Lattice gas on the bcc lattice, with a hard core, V₃ and V₄

The infinite bcc lattice consists of the integer points (x, y, z) with all three coordinates even or all odd, with metric R² = x² + y² + z². Each site has an occupation n = 0 or 1, and H = Σ V nᵢnⱼ, counting each pair once, with couplings labelled by symmetry class. No two particles may form a pair of class 1.

class | R² | example | pairs per site
1 | 3 | (0,0,0) to (1,1,1) | 4
3 | 8 | (0,0,0) to (2,2,0) | 6
4 | 11 | (0,0,0) to (3,1,1) | 12

Bound the least energy per site E₀ at each density θ from 0 to 1/4, for (V₃, V₄) = (1, −1).

With spatial averages θ = ⟨n⟩ and P = ⟨nᵢnⱼ⟩, the energy per site is E = 6V₃P₃ + 12V₄P₄. An inequality that holds in every state of a small cluster can be averaged over all the cluster's symmetry images. That makes it a linear constraint on these moments in any configuration, periodic or not. Below, a, b, c, … are the values on a cluster's sites, in order, and brackets give the classes of their pairs. Coexisting domains of two structures attain the chord between their points (θ, E). Kanamori's method proves a chord to be E₀ by writing E minus the chord as a sum of nonnegative terms.

For (1, −1), E = 6P₃ − 12P₄. A search of periodic cells suggests these structures, with moments (θ, P₃, P₄):
I: the empty lattice; (0, 0, 0); E = 0
II: particles only where 2x + z ≡ 0 mod 5 (5-site cell, space group I4/m); (1/5, 0, 1/15); E = −4/5
III: particles only at (0,0,0), (2,0,0), (0,2,0), (2,2,0), (5,1,1), (5,3,1), (1,5,1), (3,5,1), (0,0,2), (2,0,2), (0,2,2), (2,2,2), (5,1,3), (1,5,3), (1,1,5), (3,1,5), (1,3,5), with periods (4,4,4), (4,−4,4), (−4,4,4) (64-site cell, space group Im-3m); (17/64, 1/16, 3/32); E = −3/4

On a cluster of 20 sites, optimized weights (not listed), checked on all 3,829 allowed states, give L₁ = 17θ + 24P₃ − 51P₄ ≥ 0.
Chord I–II is exact, as E + 4θ = (4/17)L₁ + (6/17)P₃ ≥ 0.
On the centred tetrahedron a (0,0,0), b (2,2,0), c (1,1,1), d (2,0,2), e (0,2,2) [ac, bc, cd, ce excluded; ab, ad, ae, bd, be, de in class 3], the integer N = a+b+c+d+e has ⟨N⟩ = 5θ and ⟨N²⟩ = 5θ + 12P₃, so (N−1)(N−2) ≥ 0 gives L₂ = 1 − 5θ + 6P₃ ≥ 0.
On the 14-site cluster a (1,1,−1), b (0,0,0), c (2,0,0), d (0,2,0), e (2,2,0), f (1,−1,1), g (−1,1,1), k (1,1,1), l (3,1,1), m (1,3,1), o (0,0,2), p (2,0,2), r (0,2,2), s (1,1,3), add these lines, whose means follow the arrows:
  4(l + m + s) − 2(b + c + d + k + o) → 2θ
  2(cd + co + do) + be + bp + br → 9P₃
  −(ap + ar + ef + eg + fr + gp) − 2(bl + bm + bs + cm + cs + dl + ds + es + lo + lr + mo + mp) → −30P₄
  2(bc + bd + bo) + ce + cp + de + dr + op + or − 4(kl + km + ks) → 0, in a further class 2, with R² = 4
Over 358 allowed states the least sum is −2, so L₃ = 2 + 2θ + 9P₃ − 30P₄ ≥ 0.
On a (−1,−1,−1), b (1,−1,−1), c (−1,1,−1), d (1,1,−1), e (0,0,0), f (2,0,0), g (0,2,0), k (2,2,0), l (−1,−1,1), m (1,−1,1), o (−1,1,1), p (1,1,1), r (0,0,2), s (2,0,2), t (0,2,2), u (2,2,2), add:
  −2(b + c + k + l + s + t) − 3(e + p) → −18θ
  3(ad + am + ao + dm + do + fg + fr + fu + gr + gu + mo + ru) + bc + bl + bp + cl + cp + ek + es + et + ks + kt + lp + st → 48P₃
  −4(af + ag + ar + dr + du + fo + gm + mu + ou) → −36P₄
  ab + ac + al + bd + bm + cd + co + fk + fs + gk + gt + ku + lm + lo + rs + rt + su + tu − 3(dp + ef + eg + er + mp + op) → 0, in class 2
  bo + cm + dl + ft + gs + kr − 3(ap + eu) → 0, in a further class 5, with R² = 12
Over 1,920 allowed states the least sum is −6, so L₄ = 1 − 3θ + 8P₃ − 6P₄ ≥ 0.
Chord II–III is not proved: E − ((16/21)θ − 1216/1113) = (160/1113)L₂ + (130/371)L₃ + (92/371)L₄ ≥ 0 falls 52/371 short, at moments (13/53, 2/53, 5/53) for which no structure was found.

A linear program at fixed θ also bounds E₀, starting from the range that the one-site moment leaves each term alone (Fréchet's inequalities). The table gives its bound at the θ of II as larger clusters are admitted, and the gap there, relative to |E| = 4/5 of II.

θ | 1/5 | gap
each term alone (Fréchet) | −12/5 | 200%
plus L on ≤ 5 sites | −12/5 | 200%
plus L on ≤ 14 sites | −24/25 | 20%
plus L on ≤ 16 sites | −144/155 | 16%
plus L on ≤ 20 sites | −4/5 | 0

The searches whose results were kept took 0.5 s, with candidate clusters and inequalities already listed.